Band bottom of a hexagonal array of quantum dots with plane group p6

A particle in the infinite continuum has H = −∇²/(4π²) + V. The cell is spanned by two unit vectors 120° apart. With centres in fractional coordinates, V = −20 in discs of radius 0.14 centred at (0.15, 0.45), (0.3, 0.85), (0.45, 0.3), (0.55, 0.7), (0.7, 0.15) and (0.85, 0.55); and V = 0 elsewhere. Bound its least energy E₀.

Bounds are rounded outwards (lower ones down, upper ones up), and each term in a sum's upper bound is rounded up. Percentage widths come from the printed numbers.

The discs fill f = 6×π×0.14²/(√3/2) ≈ 0.426606 of the cell. So ⟨V⟩ ≈ −8.5321, its variance is σ² ≈ 97.85, and −20 ≤ E₀ ≤ −8.53. Wave vectors are listed in the reciprocal basis, so exp(2πi G·r) is periodic for integers G = (h, j), and |G|² = (4/3)[h² + hj + j²]. The ground state is periodic, and every wave but the constant has kinetic energy t = |G|² ≥ 4/3. Temple's bound fails, since 4/3 − 20 doesn't exceed ⟨V⟩. Capping all those t at 4/3 lowers H to 4/3 + V minus 4/3 times the projector on the constant. So E is a lower bound if 4/3 + V − E is positive, with harmonic mean at least 4/3. At E = −19.26 that mean is 1/(0.426606/(4/3 − 0.74) + 0.573394/(4/3 + 19.26)) ≈ 1.339.

The Fourier coefficients are V(G) = V f F S, where F = 2J₁(x)/x at x = 2π|G| × radius, and S is the mean of exp(−2πi G·r) over the centres. Let w sum |V(G)|² over a set of equivalent G, so that by Parseval the w total σ². Off the constant, H ≥ t − 20, so by the Schur complement any E below −56/3 with Σ w/(t − 20 − E) ≤ ⟨V⟩ − E is a lower bound. Try E = −21.28, with F and w calculated from unrounded values:

G | count | t | x | F | S | w | w/(t + 1.28) ≤
(1, 0) | 6 | 4/3 | 1.02 | 0.876 | −0.224 | 16.85 | 6.448
(1, 1) | 6 | 4 | 1.76 | 0.660 | −0.074 | 1.03 | 0.196
(2, 0) | 6 | 16/3 | 2.03 | 0.566 | −0.103 | 1.483 | 0.225
(1, 2) | 6 | 28/3 | 2.69 | 0.332 | 0.967 | 44.92 | 4.233
(2, 1) | 6 | 28/3 | 2.69 | 0.332 | −0.214 | 2.20 | 0.208
(3, 0) | 6 | 12 | 3.05 | 0.211 | −0.243 | 1.15 | 0.087
(2, 2) | 6 | 16 | 3.52 | 0.074 | −0.333 | 0.263 | 0.016
(1, 3) | 6 | 52/3 | 3.66 | 0.038 | −0.333 | 0.0699 | 0.004
(3, 1) | 6 | 52/3 | 3.66 | 0.038 | 0.074 | 0.00342 | 0.001

The remaining 29.88, or 31% of σ², has t ≥ 64/3 and adds at most 1.322. The total, 12.740, is under ⟨V⟩ − E ≥ 12.747, so E₀ ≥ −21.28, which is worse than −19.26, and even than min V.

In real space, cut out a disc of radius 0.175 around each dot, with a free (Neumann) wall, which can only lower the energy. These don't overlap, and H ≥ 0 between them. At E = −16.06 the radial solution J₀(qr) has q ≈ 12.472, no node, and u′/u ≈ −19.48 at r = 0.14. The outer solution, with decay rate 25.18 and no slope at the wall, has the lower value −19.57 there. Joined, they make a positive u with Hu ≥ Eu, so E₀ ≥ −16.06, which is better than −19.26.

Now keep all waves below t = Λ, and write [g] for a function's matrix in them. Schur's bound subtracts ([V²] − [V]²)/(Λ − 20 − E) from [V]. Capping the kinetic energy at Λ replaces [V] by [1/(Λ + V − E)]⁻¹ − Λ + E, since a positive g is at least [1/g]⁻¹. Either way, E is a lower bound if t plus that matrix has no eigenvalue below E.

waves | Λ | Ritz (upper) | Schur | capped | width/(⟨V⟩ − E₀) | time
1 | 4/3 | −8.53 | −24.72 | −19.26 | 152% | 4 ms
7 | 4 | −10.61 | −23.62 | −18.19 | 107% | 5 ms
19 | 28/3 | −13.36 | −20.61 | −16.54 | 45% | 6 ms
73 | 28 | −15.49 | −15.98 | −15.84 | 4.9% | 13 ms
199 | 76 | −15.585 | −15.684 | −15.671 | 1.2% | 57 ms
595 | 676/3 | −15.608 | −15.627 | −15.626 | 0.25% | 0.8 s

So −15.626 ≤ E₀ ≤ −15.608. The table's percentages take ⟨V⟩ − E₀ as 7.0759. From 73 waves on, the width falls about as Λ^−1.4. The Ritz state has kinetic energy 2.9, and 93% of its weight in the discs, which fill 43%.

Second-order perturbation theory has Σw/t ≈ 12.638 + 0.258 + 0.278 + 4.813 + 0.236 + 0.096 + 0.016 + 0.004 + 0.0002, plus at most 1.401. Its energy, in [−28.28, −26.87], is provably too low.

At other strengths:

V scaled by | ⟨V⟩ | capped, one wave | E₀ from 199 waves
−1 | 8.53 | 0.54 | [1.383, 1.401]
0.25 | −2.13 | −4.33 | [−2.938, −2.925]
1 | −8.53 | −19.26 | [−15.671, −15.585]
4 | −34.13 | −79.25 | [−74.36, −74.03]